A moment hierarchy for spins 1/2 on a polyhedron of 6 triangles and 15 quadrilaterals

All 20 sites have spin s = 1/2. H = Σ J Sᵢ·Sⱼ over 39 bonds:
J = 1 on the path 1–2–…–20, 1–4, 1–12, 2–12, 2–20, 3–5, 4–7, 5–16, 5–20, 6–15, 7–9, 7–12, 8–11, 9–15, 10–14, 11–14, 13–20, 14–18, 15–17, 16–19, 18–20
It has 1,048,576 states and 6 site symmetries. Enclose its ground-state energy E₀.

Bounds are rounded outwards (lower ones down, upper ones up). Gaps and percentages come from the printed bounds.

Luttinger–Tisza. As a matrix, J + diag(μ) ⪰ 0 for μ = 1.85 on {1,3,8,10,17,19}, 2.62 on {2,4,9,11,16,18}, 4.12 on {5,7,12,14,15,20} and 2.87 on {6,13}. Then H + ½Σ μSᵢ² is a sum of squares, and E₀ ≥ −½Σ μ s(s+1) = −½(6×1.85×0.75 + 6×2.62×0.75 + 6×4.12×0.75 + 2×2.87×0.75) ≥ −21.480. With s² instead, unentangled states have ⟨H⟩ ≥ −7.160.

Or split H into solvable pieces and their symmetry images, and add up the minima. S(A) sums the spins on the sites A:
  0.5 S₅·S(3,4,6,16,20) ≥ −0.5×(1/2)×(5/2 + 1) = −0.875 [6 images]
  0.5 S₂·S(1,3,12,20) ≥ −0.5×(1/2)×(2 + 1) = −0.75 [6 images]
  0.5 S₁·S(2,4,12) ≥ −0.5×(1/2)×(3/2 + 1) = −0.625 [6 images]
  0.5 S₆·S(5,7,15) ≥ −0.5×(1/2)×(3/2 + 1) = −0.625; likewise S₁₃·S(12,14,20)
Pairs in several pieces get their full J: 2×0.5 = 1 on 1–2, 1–4, 1–12, 2–12, 2–20, 5–6, 5–20 (and pairs equivalent by symmetry). So E₀ ≥ −6×0.875 − 6×0.75 − 6×0.625 − 2×0.625 = −14.75. Luttinger–Tisza's optimum would make 0.5 S₅·S(3,4,6,16,20) ≈ −1.54, below its minimum.

Singlets on 1–12, 2–20, 3–5, 4–7, 6–15, 8–11, 9–10, 13–14, 16–19, 17–18 give E₀ ≤ −10×0.75 = −7.5.

Matrix-product states of spin 0 keeping 10, 30, 100 and 251 multiplets (3 s) certify E₀ ≤ −11.370, −11.466, −11.471 and −11.471. From below, minimize ⟨H⟩ over moments that obey ⟨O†O⟩ ≥ 0 for O in a growing span of operators, and two commutator conditions that any ground state meets. Quadratics are Sᵢ·Sⱼ, Sᵢ×Sⱼ and the symmetric traceless tensors SᵢᵃSⱼᵇ. Gaps are relative to the best trial energy, −11.471:
  the identity and the 20 spins, which is Luttinger–Tisza with the best μ (37 moments, <0.1 s): E₀ ≥ −21.452, gap 87%
  + quadratics on the 39 bonds (367 moments, 0.2 s): E₀ ≥ −12.202, gap 6.4%
  + ⟨[H, Sᵢ·Sⱼ×Sₖ]⟩ = 0 on connected sites, where it needs no new moments (367 moments, 0.2 s): E₀ ≥ −12.186, gap 6.2%
  + ⟨[O†, [H, O]]⟩ ≥ 0 on bonds (395 moments, 0.5 s): E₀ ≥ −12.132, gap 5.8%
So −0.6066 ≤ E₀/20 ≤ −0.5735. Entanglement gains at least −7.16 + 11.471 = 4.311, and the enclosure's width, 0.661, is 15% of that.

The quadratics gain 9.25 in reaching −12.202. That bound barely changes without Sᵢ·Sⱼ, falls to −13.262 (11% of the gain lost) without Sᵢ×Sⱼ and barely changes without the tensors.

Uncertified mean ⟨Sᵢ·Sⱼ⟩ in the last relaxation (trial state in brackets), for 54 of the 190 pairs:
  distance 1: −0.219 (−0.159) on 6 pairs like 1–2, −0.523 (−0.566) on 6 pairs like 1–4, −0.272 (−0.252) on 6 pairs like 1–12, −0.145 (−0.129) on 6 pairs like 2–12, −0.315 (−0.267) on 6 pairs like 2–20, −0.387 (−0.354) on 6 pairs like 5–6, −0.324 (−0.368) on 3 pairs like 5–20
  distance 2: 0.174 (0.123) on 3 pairs like 1–3
  distance 3: −0.138 (−0.127) on 6 pairs like 1–6
  distance 4: 0.085 (0.069) on 6 pairs like 1–15
The pieces' gap of 29% arises as the trial state's unrounded correlations give 0.5 S₅·S(3,4,6,16,20) ≈ −0.69 against −0.875, 0.5 S₂·S(1,3,12,20) ≈ −0.56 against −0.75, 0.5 S₁·S(2,4,12) ≈ −0.49 against −0.625 and 0.5 S₆·S(5,7,15) ≈ −0.53 against −0.625.

With ⟨H⟩ at most the trial energy, quadratics and commutators certify that in any ground state ⟨Sᵢ·Sⱼ⟩, averaged over the 6 pairs like 2–12, is in [−0.376, 0.096], which leaves its sign open. Likewise S(S+1) ≤ 12.2, so the total spin is at most 3.